Six quantum particles joined as a tree with three leaves: bounds from springs

Six distinguishable particles of mass 1 move in the three-dimensional continuum at zero total momentum. They are bonded along 12, 23, 24, 35, 46, and H = Σpᵢ²/2mᵢ + Σ_bonds v(r), with ħ = 1. Bound the ground-state energy E for v = −1/r and v = r³.

Bounds are rounded outwards (lower ones down, upper ones up), and the constants in their formulas in the safe direction. Percentages come from the printed numbers.

If the kinetic energy is at least Σap², with each p conjugate to its bond, then E is at least the sum of the lowest levels e(a) of ap² + v. The naive split divides each particle's 1/2m equally among its bonds. Any springs kr²/2 on the bonds give a split that wastes nothing: if their ground state has ⟨r²⟩ = (3/2)D on a bond, then a = kD²/2 and p = Σₗ⟨rₗ·r⟩pₗ/⟨r²⟩ (optimized Hall–Post). In the tables D, a and e are rounded down in turn, and sums count each bond of a row. For k = 1 the normal modes' z = ω² solve (z − 2)(z² − 3z + 1)(z² − 5z + 3) = 0, and are 0.382, 0.697, 2, 2.62, 4.30, so Σω = ΣD ≈ 6.56.
bonds | naive a | D | a
12 | 1/2 + 1/6 = 2/3 | 1.3266009 | 0.8799349
23, 24 | 1/6 + 1/4 = 5/12 | 1.2604727 | 0.7943957
35, 46 | 1/4 + 1/2 = 3/4 | 1.3560240 | 0.9194005

For v = −1/r, scaling gives e(a) = −0.25/a. The best springs obey k ∝ 1/D^(3/2), solved by iteration (0.05 s) and rounded.
bond | naive e | e at k = 1 | tuned k | D | a | e
12 | −0.3750 | −0.28412 | 0.82 | 1.45629 | 0.86952 | −0.28752
23 (×2) | −0.6000 | −0.31471 | 1 | 1.27471 | 0.81244 | −0.30772
35 (×2) | −0.3334 | −0.27192 | 0.72 | 1.58465 | 0.90400 | −0.27655
Summing over bonds gives E ≥ −2.2418 (naive), −1.45738 (k = 1) and −1.45606 (tuned k). Parabolas α + 0.0205 kr²/2 that touch v lie above it, so envelope theory gives Σα + (3/2)Σω ≤ −1.9412 + 9.0383 × √0.0205, and E ≤ −0.6471. A Gaussian with variances sD has ⟨H⟩ ≤ 2.2596/s − 3.3422/√s, so E ≤ −1.2358 at s = 1.83. Write it as exp(−ρ²/4s). Any function of this hyperradius ρ sees at most −0.60256∇² − 12.284/ρ in 15 dimensions, the operator that reproduces those terms, so E ≤ −1.2776. On a tree, a product of two-body ground states has no cross terms, so E ≤ 5 e(1) ≤ −1.2500. A sum of 50 Gaussians reaches −1.4172 (10 s).
Thus −1.45606 ≤ E ≤ −1.4172. Relative to the best upper bound, the three splits fall short by 58%, 2.8% and 2.7%, and the envelope misses by 54%. Tuning the springs closes 3% of the gap left at k = 1.

For v = r³, scaling gives e(a) ≥ 3.45056 a^(3/5). The best springs obey k ∝ √D, solved by iteration (0.05 s) and rounded.
bond | naive e | e at k = 1 | tuned k | D | a | e
12 | 2.705 | 3.195655 | 0.99 | 1.3340951 | 0.8810058 | 3.197988
23 (×2) | 2.040 | 3.005465 | 0.97 | 1.2783858 | 0.7926210 | 3.001434
35 (×2) | 2.903 | 3.280895 | 1 | 1.3570195 | 0.9207509 | 3.283786
Summing over bonds gives E ≥ 12.591 (naive), 15.768375 (k = 1) and 15.768428 (tuned k). Parabolas α + 3.2 kr²/2 that touch v lie below it, so envelope theory gives Σα + (3/2)Σω ≥ −2.911 + 9.772 × √3.2, and E ≥ 14.569. A Gaussian with variances sD has ⟨H⟩ ≤ 2.4431/s + 48.470 s^(3/2), so E ≤ 15.8213 at s = 0.257. Functions of its hyperradius see at most −0.65150∇² + 0.79532 ρ³ in 15 dimensions, so E ≤ 15.8058. On a tree, a product of two-body ground states has no cross terms, so E ≤ 5 e(1) ≤ 17.2529, as e(1) ≤ 3.45057. A sum of 50 Gaussians reaches 15.7737 (3.0 s).
Thus 15.768428 ≤ E ≤ 15.7737. Relative to the best upper bound, the three splits fall short by 20%, 0.034% and 0.033%, and the envelope misses by 7.6%. Tuning the springs closes under 1% of the gap left at k = 1.